Pairing the squares of a quadratic Hamiltonian

A particle in the plane has coordinates x, y and momenta p, q, with [x, p] = [y, q] = i. Find the lowest energy E₀ of H = (p − 4y)² + (−2x + y + q)² + (3x + 2y + q)² + (x + y)².

E₀ is rounded down, and the product state's energy is rounded up. Percentages come from the rounded numbers as printed.

Number the squared operators in order, with [Lⱼ, Lₖ] = icⱼₖ. Then Lⱼ² + Lₖ² ≥ |cⱼₖ|, the difference being (Lⱼ ± iLₖ)†(Lⱼ ± iLₖ). The pairings give
  c₁₂ = 2 − 4 = −2 and c₃₄ = −1: H ≥ 3
  c₁₃ = −3 − 4 = −7 and c₄₂ = 1: H ≥ 8
  c₁₄ = −1 and c₂₃ = 1 − 2 = −1: H ≥ 2

Rotating L₂, L₃ and L₄ keeps H, and turns the first pairing's bound into n·(e ± b) for any unit vector n, where e and b are the two columns above. A rotation of all four makes two pairs that commute with each other, so the best n is sharp. Here e + b = (−3, −6, −2) and e − b = (−1, −8, 0), with squared lengths 49 and 65. So E₀ = √65 > 8.062.

With symmetrized products, H = 14x² + 10xy + 2xq + 22y² − 8yp + 6yq + p² + 2q². The best centred product state has √(14·1) + √(22·2 − 3²) = √14 + √35 < 9.658, which is 20% too high, while the best plain pairing, 8, is 0.77% too low.